Density-matrix bounds for vinylphosphaethyne (H₂CCHCP) as P–C1–C2 bends, (4e, 4o)

The model geometry is planar Cs, with these bond lengths in Å: C1–P 1.55; C1–C2 1.42; C2–C3 1.34; C2–H1 1.10; C3–H2 1.09; C3–H3 1.09. Angles: P–C1–C2 180°, C1–C2–C3 125°, H1–C2–C3 119°, H2–C3–C2 121°, H3–C3–C2 121°. Dihedral: C1–C2–C3–H2 180°. From there the angle P–C1–C2 is set to θ = 90°, 105°, 120°, 135°, 150°, 165° and 180°, the two arms turning rigidly in the molecular plane, so that the dihedral C3–C2–C1–P is 0°. At each point H is the Coulomb Hamiltonian of 4 electrons in the 4 natural orbitals of a ¹A′ CASSCF/6-31G solution, with 16 inner orbitals (15 a′, 1 a″) kept full. This finite model is defined by its integrals in double precision, and its lower bounds say nothing about the continuum.

Orbitals at 165° (Cs labels; main atomic weights):
1 (a″): π(C–P, C–C); C1 2p 34%, C2 2p 33%, C3 2p 17%
2 (a″): π(C1–P, C2–C3); P 3p 35%, C3 2p 32%, C2 2p 18%
3 (a″): π*(C1–P, C2–C3); C3 2p 34%, P 3p 32%, C1 2p 18%
4 (a″): π*(C–P, C–C); C2 2p 35%, C1 2p 32%, C3 2p 17%

E(θ) is H's lowest singlet eigenvalue, in millihartree (mEh) from −455.916 hartree. The correlation energy will mean its depth below the restricted Hartree–Fock solution of H that is reached from Φ, the closed-shell determinant of these orbitals with most weight in that state. How do the lower bounds hold up along this path, and do MP2 or coupled cluster fall below them?

Energy bounds are rounded outwards (lower ones down, upper ones up), and MP2, CCSD and CCSD(T) energies towards E. The bounds' gaps, and the percentages that follow, come from the printed numbers, and are rounded up where marked ≤.

⟨H⟩ is linear in the one- and two-electron density matrices (the moments), so its minimum under conditions that every state obeys is a lower bound, here certified in interval arithmetic. The minimizing moments are called the optimum. With annihilators a, occupations n = a†a and their total N, ⟨B†B⟩ ≥ 0 for any linear combination B of monomials aa (D), a†a† (Q) or a†a (G). For aaa (T1) or a†aa (T2), the three-electron terms cancel in ⟨B†B + BB†⟩ ≥ 0. The moments are spin-invariant, and obey the sum rules ⟨X(N − 4)⟩ = ⟨XS_z⟩ = 0 for X = 1 or a†a.

Full CI gives the trial state Ψ (¹A′), which is numerically exact, so the gaps below are the lower bounds' own slack.
θ | natural occupations | weight of Φ | correlation energy | E ≤
90° | 1.93 1.86 0.15 0.06 | 0.90 | 56.1 | 163.636
105° | 1.93 1.86 0.14 0.06 | 0.90 | 57.5 | 70.837
120° | 1.93 1.86 0.14 0.07 | 0.90 | 58.6 | 12.636
135° | 1.93 1.86 0.14 0.07 | 0.90 | 58.8 | −24.524
150° | 1.93 1.87 0.14 0.07 | 0.90 | 58.7 | −47.108
165° | 1.93 1.87 0.14 0.07 | 0.90 | 58.6 | −58.966
180° | 1.93 1.87 0.14 0.07 | 0.90 | 58.5 | −62.647

Lower bounds, with each gap as a share of the correlation energy:
θ | DQ | DQG | DQG+T1 | DQG+T1+T2
90° | 127.8 (64%) | 162.457 (2.1%) | 163.584 (0.093%) | 163.635 (≤ 0.0018%)
105° | 35.6 (61%) | 69.318 (2.6%) | 70.788 (0.085%) | 70.836 (≤ 0.0018%)
120° | −21.6 (58%) | 10.816 (3.1%) | 12.588 (0.082%) | 12.635 (≤ 0.0018%)
135° | −57.6 (56%) | −26.469 (3.3%) | −24.570 (0.078%) | −24.525 (≤ 0.0018%)
150° | −79.2 (55%) | −49.096 (3.4%) | −47.152 (0.075%) | −47.109 (≤ 0.0018%)
165° | −90.0 (53%) | −60.963 (3.4%) | −59.007 (0.070%) | −58.967 (≤ 0.0018%)
180° | −92.5 (51%) | −64.635 (3.4%) | −62.686 (0.067%) | −62.648 (≤ 0.0018%)
mean seconds | 0.01 | 0.02 | 0.02 | 0.07

Next is the DQG optimum, uncertified. An eigenvalue is the least value of a condition's mean square over B with coefficients of norm 1 (– if above −10⁻⁵).
θ | DQG gap | largest difference from Ψ's occupations | T1 eigenvalue | T2 eigenvalue | gap closed by T1
90° | 1.179 | 0.0036 | −0.0058 | −0.0096 | 96%
105° | 1.519 | 0.0050 | −0.0068 | −0.012 | 97%
120° | 1.820 | 0.0056 | −0.0075 | −0.013 | 97%
135° | 1.945 | 0.0057 | −0.0077 | −0.013 | 98%
150° | 1.988 | 0.0057 | −0.0078 | −0.013 | 98%
165° | 1.997 | 0.0057 | −0.0078 | −0.013 | 98%
180° | 1.988 | 0.0056 | −0.0078 | −0.013 | 98%

At 90°, Ψ has the leading weights |2200⟩ 0.899, |2020⟩ 0.046, |1111⟩ 0.033 (digits are occupations of that point's natural orbitals, in order). The DQG optimum violates T1, for example on orbitals 1 [π(C–P, C–C)], 2 [π(C1–P, C2–C3)] and 3 [π*(C1–P, C2–C3)]. Take B₁ = a₃↑a₂↓a₁↑ and B₂ = a₃↓a₂↑a₁↑ (braces are anticommutators).
rounded mean of | Ψ | DQG
{B₁†, B₁} = n₁↑n₂↓n₃↑ + (1−n₁↑)(1−n₂↓)(1−n₃↑) = 1 − n₁↑ − n₂↓ − n₃↑ + n₁↑n₂↓ + n₁↑n₃↑ + n₂↓n₃↑ | 0.0109 | 0.0055
{B₂†, B₂} = n₁↑n₂↑n₃↓ + (1−n₁↑)(1−n₂↑)(1−n₃↓) | 0.0019 | 0.0012
{B₁†, B₂} = [n₁↑ + (1−n₁↑)]a†₂↓a†₃↑a₃↓a₂↑ = a†₂↓a†₃↑a₃↓a₂↑ | 0.0044 | 0.0066
In the last column the cross term's size exceeds the Cauchy–Schwarz limit √(0.0055×0.0012) = 0.0026. For B = B₁ − B₂, ⟨B†B + BB†⟩ = 0.0055 + 0.0012 − 2×0.0066 = −0.0065, against 0.0040 in Ψ. Alone, this 2×2 block gives E ≥ 162.682, closing 19% of the gap.

At 165°, where the DQG gap is largest in mEh, Ψ has the leading weights |2200⟩ 0.899, |1111⟩ 0.040, |2020⟩ 0.040. The DQG optimum violates T1, for example on orbitals 1 [π(C–P, C–C)], 2 [π(C1–P, C2–C3)] and 3 [π*(C1–P, C2–C3)]. Take B₁ = a₃↑a₂↓a₁↑ and B₂ = a₃↓a₂↑a₁↑.
rounded mean of | Ψ | DQG
{B₁†, B₁} = n₁↑n₂↓n₃↑ + (1−n₁↑)(1−n₂↓)(1−n₃↑) = 1 − n₁↑ − n₂↓ − n₃↑ + n₁↑n₂↓ + n₁↑n₃↑ + n₂↓n₃↑ | 0.013 | 0.004
{B₂†, B₂} = n₁↑n₂↑n₃↓ + (1−n₁↑)(1−n₂↑)(1−n₃↓) | 0.002 | 0.001
{B₁†, B₂} = [n₁↑ + (1−n₁↑)]a†₂↓a†₃↑a₃↓a₂↑ = a†₂↓a†₃↑a₃↓a₂↑ | 0.005 | 0.008
In the last column the cross term's size exceeds the Cauchy–Schwarz limit √(0.004×0.001) = 0.002. For B = B₁ − B₂, ⟨B†B + BB†⟩ = 0.004 + 0.001 − 2×0.008 = −0.011, against 0.005 in Ψ. Alone, this 2×2 block gives E ≥ −60.579, closing 19% of the gap.

At 180°, Ψ has the leading weights |2200⟩ 0.899, |1111⟩ 0.040, |2020⟩ 0.040. The DQG optimum violates T1, for example on orbitals 1 [π(C–P, C–C)], 2 [π(C1–P, C2–C3)] and 3 [π*(C1–P, C2–C3)]. Take B₁ = a₃↑a₂↓a₁↑ and B₂ = a₃↓a₂↑a₁↑.
rounded mean of | Ψ | DQG
{B₁†, B₁} = n₁↑n₂↓n₃↑ + (1−n₁↑)(1−n₂↓)(1−n₃↑) = 1 − n₁↑ − n₂↓ − n₃↑ + n₁↑n₂↓ + n₁↑n₃↑ + n₂↓n₃↑ | 0.013 | 0.004
{B₂†, B₂} = n₁↑n₂↑n₃↓ + (1−n₁↑)(1−n₂↑)(1−n₃↓) | 0.002 | 0.001
{B₁†, B₂} = [n₁↑ + (1−n₁↑)]a†₂↓a†₃↑a₃↓a₂↑ = a†₂↓a†₃↑a₃↓a₂↑ | 0.005 | 0.008
In the last column the cross term's size exceeds the Cauchy–Schwarz limit √(0.004×0.001) = 0.002. For B = B₁ − B₂, ⟨B†B + BB†⟩ = 0.004 + 0.001 − 2×0.008 = −0.011, against 0.005 in Ψ. Alone, this 2×2 block gives E ≥ −64.270, closing 18% of the gap.

MP2, CCSD (iterated from the CISD amplitudes) and CCSD(T) are floating-point values for the same H, on the restricted Hartree–Fock solution that Φ relaxes to. A value below a lower bound is marked with the first rung that shows it. Unmarked values lie above E.
θ | HOMO–LUMO gap (hartree) | MP2 | CCSD | CCSD(T)
90° | 0.39 | 190.4 | 163.654 | 163.573 < DQG+T1
105° | 0.41 | 98.4 | 70.895 | 70.798 < DQG+T1+T2
120° | 0.41 | 40.8 | 12.710 | 12.606 < DQG+T1+T2
135° | 0.41 | 3.6 | −24.444 | −24.550 < DQG+T1+T2
150° | 0.42 | −19.1 | −47.026 | −47.132 < DQG+T1+T2
165° | 0.42 | −31.0 | −58.884 | −58.990 < DQG+T1+T2
180° | 0.42 | −34.7 | −62.568 | −62.673 < DQG+T1+T2
CCSD(T) is below this H's exact energy at 90°, 105°, 120°, 135°, 150°, 165° and 180°, at 90° by at least 163.635 − 163.573 = 0.062 mEh (0.11% of the correlation energy).

One point's lower bound and another's upper bound enclose E(90°) − E(180°), which the trial energies put at 226.283.
conditions | at least | at most | width over that
DQG | 162.457 − (−62.647) = 225.104 | 163.636 − (−64.635) = 228.271 | 1.4%
DQG+T1 | 163.584 − (−62.647) = 226.231 | 163.636 − (−62.686) = 226.322 | 0.040%
DQG+T1+T2 | 163.635 − (−62.647) = 226.282 | 163.636 − (−62.648) = 226.284 | 0.00088%
DQG proves that 180° is the lowest of these points in this orbital space, whereas DQ cannot rule out 150° or 165°.